Certified bond orders and spin correlations of a C₁₂H₁₂ non-Kekulé diradical with one square in the Pariser–Parr–Pople model

The molecule is C₁₂H₁₂, with the SMILES [CH2]C=CC=CC1=CC(C([CH2])=C)=C1. Its 12 carbons, numbered in that order, have one π orbital each, and the 12 bonds are 1–2–…–10, 6–12, 8–12 and 9–11. The Hamiltonian is H = −t Σ hᵢⱼ + U Σ nᵢ↑nᵢ↓ + Σ Vᵢⱼ(nᵢ − 1)(nⱼ − 1), where hᵢⱼ = Σσ (c†ᵢσ cⱼσ + h.c.) hops along a bond. Here t = 2.4 eV and U = 11.26 eV. The geometry is idealized as flat, with bonds of 1.4 Å, regular rings, radial bonds from the rings and 120° angles in the chains; 1–2–3–4, 2–3–4–5, 3–4–5–6, 4–5–6–12 and 7–8–9–11 are trans. The last sum has each pair of atoms once. At r Å apart, Vᵢⱼ is Ohno's form U/√(1 + (Ur/14.4)²) rounded to 0.01 eV, which at the shortest distances gives 7.59 eV at 1.40 Å, 6.11 eV at 1.98 Å and 5.25 eV at 2.425 Å.

Consider the lowest state of this finite lattice model with 12 π electrons and total spin S = Sᶻ = 0, or the equal mixture if there are several. We bound its expectation values of 12 local operators X, such as h₁₂, n₁₁↑n₁₁↓ and S₁·S₂. A bond's order is ⟨hᵢⱼ⟩/2.

Bounds are rounded outwards (lower ones down, upper ones up, after a tiny safety margin that can shift even round values). Ratios and percentages come from the printed numbers.

The Hückel levels are ±5.604, ±4.286, ±3.605, ±2.400, ±0.766 and 0 (twice) eV, so 12 free electrons leave an open shell, with two in the two orbitals at 0 eV. A Lanczos vector of spin 0 over 853,776 determinants shows that the lowest singlet has ⟨H⟩ ≤ −23.6715 eV, against −22.3460 eV for the best determinant found, a correlation energy of 1.3255 eV. So that singlet's ⟨X⟩ lies between the least and greatest values over all moments that obey its ceiling on ⟨H⟩, make ⟨A†B⟩ a positive semidefinite matrix, and have ⟨A†Z⟩ = 0 for Z = Σnᵢ − 12 and the total Sᶻ and S⁺. They are also invariant under spin rotations and particle–hole conjugation. A and B run over 1, cᵢσ, nᵢ, nᵢ↑nᵢ↓, cᵢ↑cᵢ↓ and the spins Sᵢ and the families below, together with adjoints, spin-rotated images and i ↔ j.

level | added | moments | ⟨H⟩ ≥ | room under the ceiling | room/correlation energy | seconds for all X
1 | nᵢ↓cᵢ↑ on the 12 atoms | 408 | −28.3680 | 4.6965 | 354% | 2.7
2 | c†ᵢσ cⱼσ′ and cᵢσ cⱼσ′ on the 12 bonds | 873 | −25.7199 | 2.0484 | 155% | 14
3 | Sᶻᵢcⱼ↑ + S⁻ᵢcⱼ↓ on the 12 bonds; nᵢcⱼ↑ on the 12 bonds | 1761 | −24.4894 | 0.8179 | 62% | 63
4 | stationarity conditions, ⟨[H, A†B]⟩ = 0, true of any eigenstate, for A and B of the form cᵢ↑ or nᵢ↓cᵢ↑ | 1893 | −24.4894 | 0.8179 | 62% | 81

Each end of each interval on ⟨X⟩ has its own verified certificate.

X | level 1 | level 2 | level 3 | level 4 | trial state
h₁₂ | [−0.84, 2.01] | [0.10, 2.01] | [0.726, 1.980] | [0.726, 1.980] | 1.658
h₂₃ | [−0.98, 2.01] | [−0.31, 1.93] | [0.127, 1.669] | [0.127, 1.669] | 0.849
h₃₄ | [−0.93, 2.01] | [−0.03, 1.99] | [0.555, 1.892] | [0.555, 1.892] | 1.459
h₄₅ | [−0.97, 2.01] | [−0.19, 1.95] | [0.243, 1.744] | [0.243, 1.744] | 0.958
h₅₆ | [−0.95, 2.01] | [−0.08, 1.92] | [0.496, 1.811] | [0.496, 1.811] | 1.364
h₈₉ | [−0.98, 1.97] | [−0.32, 1.72] | [0.105, 1.473] | [0.105, 1.473] | 0.717
h₁₂ − h₈₉ | [−2.07, 2.78] | [−1.02, 2.09] | [−0.345, 1.649] | [−0.345, 1.649] | 0.941
n₉↑n₉↓ | [0.00, 0.48] | [0.04, 0.42] | [0.092, 0.331] | [0.092, 0.331] | 0.201
n₁₁↑n₁₁↓ | [−0.01, 0.51] | [−0.01, 0.41] | [0.007, 0.275] | [0.007, 0.275] | 0.106
S₁·S₂ | [−0.75, 0.75] | [−0.71, 0.20] | [−0.619, −0.072] | [−0.619, −0.072] | −0.414
S₈·S₉ | [−0.71, 0.71] | [−0.56, 0.26] | [−0.378, 0.106] | [−0.378, 0.106] | −0.090
S₁₀·S₁₁ | [−0.76, 0.76] | [−0.69, 0.70] | [−0.486, 0.588] | [−0.486, 0.588] | 0.151

No level proves that bond 1–2 has a higher order than 8–9 or that the spins on atoms 10 and 11 are ferromagnetically correlated, as in the trial state. Subtracting level 4's intervals of h₁₂ and h₈₉ would give [−0.747, 1.875], 1.31 times as wide as bounding the difference itself. Stationarity narrows no interval at these digits.

A worse trial state raises the ceiling. At level 3 the interval for h₈₉ then grows like this:

ceiling raised by | room | interval | width/√room
0 | 0.8179 | [0.105, 1.473] | 1.5
0.8 | 1.6179 | [−0.212, 1.672] | 1.5
2 | 2.8179 | [−0.562, 1.843] | 1.4
10 | 10.8179 | [−1.779, 2.001] | 1.1

From the first row to the third, the width goes as the room to the power 0.46, near the ½ expected if the least energy at fixed ⟨X⟩ is quadratic in ⟨X⟩.